Three spinless fermions in a quartic double well, in one dimension

Three spinless fermions (ħ = m = 1) move in the continuum on the whole line, in the potential v(x) = 0.25x⁴ − 1.5x² + 0.5x. They have the softened dipolar repulsion w(r) = 2/(r² + 0.5625)^(3/2). E is the lowest level, and E′ the second level.

Bounds, including those on v, orbital energies and Onsager's cost, are rounded outwards (lower ones down, upper ones up). Tabulated gaps come from the printed numbers.

Cutting the line at ±5 with Neumann conditions can only lower E, and v ≥ 116.250 outside. With one, two or three particles out there, their repulsion dropped and the rest bounded as below, the energy is at least −2.229 + 116.250 = 114.021, −1.910 + 2 × 116.250 = 230.590 or 3 × 116.250 = 348.750. So a lower bound for |x| < 5 holds on the whole line, up to 114.021.

Inside the cuts, orbitals 1 to 5 have energies of at least −1.910, −0.446, 0.151, 1.292, 2.538. Dropping w gives E ≥ −1.910 − 0.446 + 0.151 = −2.205.

Onsager: w is positive definite, so the three particles with countercharges 0.7, 0.6 and 0.7 at −2, −0.5 and 1.5 have energy ≥ 0, self-terms included. In place of their repulsion, v gains 0.7w(|x + 2|) + 0.6w(|x + 0.5|) + 0.7w(|x − 1.5|), at a cost of ½(3 + 0.7² + 0.6² + 0.7²)w(0) + 0.42w(1.5) + 0.42w(2) + 0.49w(3.5) ≤ 10.574. The new levels inside the cuts give E ≥ 0.920 + 1.918 + 2.739 − 10.574 = −4.997, worse than dropping w.

A preliminary trial state gives E ≤ −0.93. Bazley's inequality w ≥ P[P(w + c)⁻¹P]⁻¹P − c holds for any projection P and shift c > 0. If P keeps the orbital products with energy under the cutoff −0.93 + 3c, all others stay at or above −0.93, and a finite matrix gives the bound. Projected singly, the pairs in the orbitals (1,2,3), even or odd under exchange, would trade means for harmonic means:
pair | number | ⟨w⟩ | 1/⟨1/(w + 0.3)⟩ − 0.3
(1,2) odd | 1 | 0.229 − 0.053 ≈ 0.176 | 0.107
(1,3) odd | 1 | 1.522 − 0.587 ≈ 0.935 | 0.478
(2,3) odd | 1 | 0.763 − 0.444 ≈ 0.319 | 0.175
First order is about −2.205 + 0.176 + 0.935 + 0.319 ≈ −0.775. The cutoff −0.03 keeps three states and gives −1.204. The best trial state's main configurations in the first eight orbitals have these uncertified weights.
orbitals | energy | in that matrix's lowest state | in the best trial state
(1,2,3) | −1.910 − 0.446 + 0.151 = −2.205 | 0.9859 | 0.9489
(1,2,4) | −1.910 − 0.446 + 1.292 = −1.064 | 0.0088 | 0.0198
(1,3,4) | −1.910 + 0.151 + 1.292 = −0.467 | 0.0053 | 0.0084
(2,3,4) | −0.446 + 0.151 + 1.292 = 0.997 | left out | 0.0079
(2,3,5) | −0.446 + 0.151 + 2.538 = 2.243 | left out | 0.0054
(1,4,5) | −1.910 + 1.292 + 2.538 = 1.920 | left out | 0.0022
(1,3,5) | −1.910 + 0.151 + 2.538 = 0.779 | left out | 0.0015
all others | – | under 0.0005 | 0.0059

Rayleigh–Ritz with walls at ±5 gives upper bounds, and gaps are relative to w's effect, 1.27.
c | cutoff | Neumann states | lower | upper | gap | time
0.3 | −0.03 | 3 | −1.21 | −0.82 | 31% | 20 ms
1 | 2.07 | 8 | −1.05 | −0.86 | 15% | 20 ms
2 | 5.07 | 20 | −0.963 | −0.926 | 2.9% | 30 ms
5 | 14.07 | 84 | −0.9406 | −0.9369 | 0.29% | 30 ms
10 | 29.07 | 298 | −0.93826 | −0.93803 | 0.018% | 60 ms
20 | 59.07 | 1165 | −0.938116 | −0.938095 | 0.0017% | 0.63 s
At the fixed cutoff 29.07, c = 0.5 gives −0.93936, c = 5 gives −0.93842, c = 10 gives −0.93826 and c = 11 gives only the omitted states' 29.07 − 3 × 11 = −3.93. Altogether −0.938116 ≤ E ≤ −0.938095. Even without w, the enclosures of the orbital energies would leave a gap of 1.4×10⁻⁵.

The same method encloses the other states.
state | bound without w (inside the cuts) | main orbitals and weight | lower | upper | minus E
second level | −1.064 | (1,2,4), 93% | 0.290616 | 0.290640 | [1.228711, 1.228756]
third level | −0.467 | (1,3,4), 84% | 1.338354 | 1.338380 | [2.276449, 2.276496]

Other repulsions give:
w | E | E′ − E
0.2/(r² + 0.5625)^(3/2) | [−2.06272, −2.06269] | [1.14882, 1.14887]
0.5/(r² + 0.5625)^(3/2) | [−1.85793, −1.85790] | [1.15996, 1.16003]
1/(r² + 0.5625)^(3/2) | [−1.53329, −1.53324] | [1.18029, 1.18039]
3/(r² + 0.5625)^(3/2) | [−0.40248, −0.40244] | [1.28399, 1.28436]